Relaxation rate of a facilitated spin chain

In equilibrium the sites of an infinite chain independently hold 0 or 1, with probabilities 1/5 and 4/5. Site i is redrawn at rate 1 if at least one of the sets {i + 2, i + 3} and {i − 1, i + 1, i + 3} holds only 1's, and is frozen otherwise. Bound the generator's gap Δ.

All bounds are rounded outwards (lower ones down, upper ones up). The percentage width comes from the printed bounds, as does the percentage after “at least”, which is rounded down.

Minus the generator is H = Σhᵢ, where hᵢ = g(1 − average over site i), and the rate g depends on the context, which is written with a dot for that site. A site with 111 on its right is always mobile, so that string can spread to free any site, and only constants are invariant.

On 2 free sites (in parentheses) between fixed ones, the nonzero blocks of H are
0(00,01)011 (and 8 more with this spectrum): [[4,−4], [−1,1]]/5, eigenvalues 0, 1
0(00,01,10,11)111 (and 1 more with this spectrum): [[8,−4,−4,0], [−1,5,0,−4], [−1,0,5,−4], [0,−1,−1,2]]/5, eigenvalues 0, 1 (×2), 2
1(00,01,10,11)011: [[4,−4,0,0], [−1,5,0,−4], [0,0,4,−4], [0,−1,−1,2]]/5, characteristic polynomial x(x − 1)(5x² − 10x + 4), eigenvalues 0, (5 − √5)/5, 1, (5 + √5)/5

On 3 free sites, the slowest blocks of H are
0(000,001,010,011,100,101,110,111)111: [[8,−4,−4,0,0,0,0,0], [−1,9,0,−4,0,−4,0,0], [−1,0,5,−4,0,0,0,0], [0,−1,−1,6,0,0,0,−4], [0,0,0,0,8,−4,−4,0], [0,−1,0,0,−1,6,0,−4], [0,0,0,0,−1,0,5,−4], [0,0,0,−1,0,−1,−1,3]]/5, characteristic polynomial x(x − 1)²(x − 2)(5x² − 10x + 4)(5x² − 20x + 19), eigenvalues 0, (5 − √5)/5, 1 (×2), (5 + √5)/5, (10 − √5)/5, …
0(010,011,110,111)101 (and 3 more with this spectrum): [[4,−4,0,0], [−1,5,0,−4], [0,0,4,−4], [0,−1,−1,2]]/5, characteristic polynomial x(x − 1)(5x² − 10x + 4), eigenvalues 0, (5 − √5)/5, 1, (5 + √5)/5
1(000,001,010,011,100,101,110,111)111: [[8,−4,−4,0,0,0,0,0], [−1,9,0,−4,0,−4,0,0], [−1,0,9,−4,0,0,−4,0], [0,−1,−1,6,0,0,0,−4], [0,0,0,0,8,−4,−4,0], [0,−1,0,0,−1,6,0,−4], [0,0,−1,0,−1,0,6,−4], [0,0,0,−1,0,−1,−1,3]]/5, characteristic polynomial x(x − 1)²(x − 2)²(25x³ − 125x² + 190x − 88), eigenvalues 0, 0.901, 1 (×2), 1.51, 2 (×2), …

Upper bounds. A test function Σₓe^(ikx)uₓ gives Δ ≤ f/S, its Dirichlet form over its variance, per site. Below, [w] is 1 where the string w occurs and 0 elsewhere. For u = [0110] at k = 2π/3, f sums probability × rate × |change|² over one direction of each move that contributes: 01(1→0)011 256/15625 × 1/5 × 1; 011(1→0)011 1024/78125 × 1/5 × 1; 011(1→0)101 1024/78125 × 1/5 × 1; 011(1→0)111 4096/78125 × 1/5 × 1. S is the Fourier sum of the covariances at all distances, and both come from unrounded values. The best few distinct bounds from each length of string, with k the best multiple of π/2 or π/3 for each u:
u | mean | covariance at distance 0, 1, … | k | S | f | Δ ≤
[0] | 1/5 | 4/25 | 0 | 4/25 | 1856/15625 | 464/625
[01] | 4/25 | 84/625, −16/625 | π | 116/625 | 2368/15625 | 592/725
[11] | 16/25 | 144/625, 64/625 | 0 | 272/625 | 5632/15625 | 352/425
[000] | 1/125 | 124/15625, 24/15625, 4/15625 | 0 | 36/3125 | 768/78125 | 64/75
[101] | 16/125 | 0.112, −256/15625, 64/15625 | π | 2384/15625 | 9792/78125 | 612/745
[0110] | 16/625 | 0.0249, −0.000655, −0.000655, 0.00262 | 2π/3 | 12304/390625 | 7424/390625 | 464/769
[10010] | 16/3125 | 0.00509, −0.0000262, −0.0000262, 0.000138, … | 2π/3 | 2128/390625 | 7424/1953125 | 464/665
[010010] | 16/15625 | 0.00102, −1.05×10⁻⁶, −1.05×10⁻⁶, 0.0000317, … | 0 | 0.001088 | 0.0007602 | 0.699
Optimizing u on 2, 3, 7, 9 sites (2, 4, 64, 256 parameters, 0.2 s) gives Δ ≤ 0.727, 0.649, 0.300, 0.270 at k = 0.

Lower bounds. Let εₘ be the least nonzero level of m consecutive terms with the worst fixed boundary. Terms more than 3 apart commute, so their products are ≥ 0, and ‖h‖ ≤ 1. Squaring the block and adding its translates, as Knabe did, then gives Δ ≥ (mεₘ − 3²)/(m − 3), which no length below makes positive. More flexibly, a semidefinite program makes Σᵢⱼhᵢhⱼ/(m − |i − j|) − γΣhᵢ/m + Y⊗1 − 1⊗Y ≥ 0 on the block, where Y acts on the excited states of m − 1 terms, within each class of strings that they connect. Over all translates Y cancels and only distant products are missing, so H² ≥ γH and Δ ≥ γ.
m | largest matrix | εₘ ≥ | that boundary | unknowns in Y | γ | seconds
4 | 16 | 0.3756 | 0…011 | 113 | 0.0117 | 0.1
5 | 32 | 0.3756 | 0…110 | 494 | 0.0396 | 0.4
6 | 64 | 0.3252 | 0…111 | 2057 | 0.0689 | 3
7 | 128 | 0.2935 | 0…011 | 8359 | 0.151 | 110
8 | 256 | 0.2824 | 0…111 | – | not run | 0.2

What mattered at m = 5. Each version of that inequality is limited by a worst block state (uncertified), whose products at distance 0, 1, … add up to about the best γ, in units of its energy. With Y = 0 it has 48, 1, 17, 31, 3% of its energy on successive terms, whereas Y forces equal shares.
version | % of its energy in the leading contexts | products by distance | γ
Y = 0 | 0·111: 43, 1·111: 36, 0·011: 13, 1·011: 6, the rest: 2 | 1.000, 0.045, −0.467, −0.863, 0.001 | none
no products beyond distance 3 | 1·111: 51, 0·111: 18, 1·101: 13, 1·011: 12, the rest: 6 | 1.0000, 0.0006, −0.1970, −0.7749 | 0.0286
full | 1·111: 51, 0·111: 17, 1·011: 13, 1·101: 12, the rest: 7 | 1.0000, 0.0019, −0.1828, −0.7836, 0.0041 | 0.0396

So 0.151 ≤ Δ ≤ 0.270, a width of 44% of the upper bound. The level ε₈ exceeds Δ by at least 4.5%.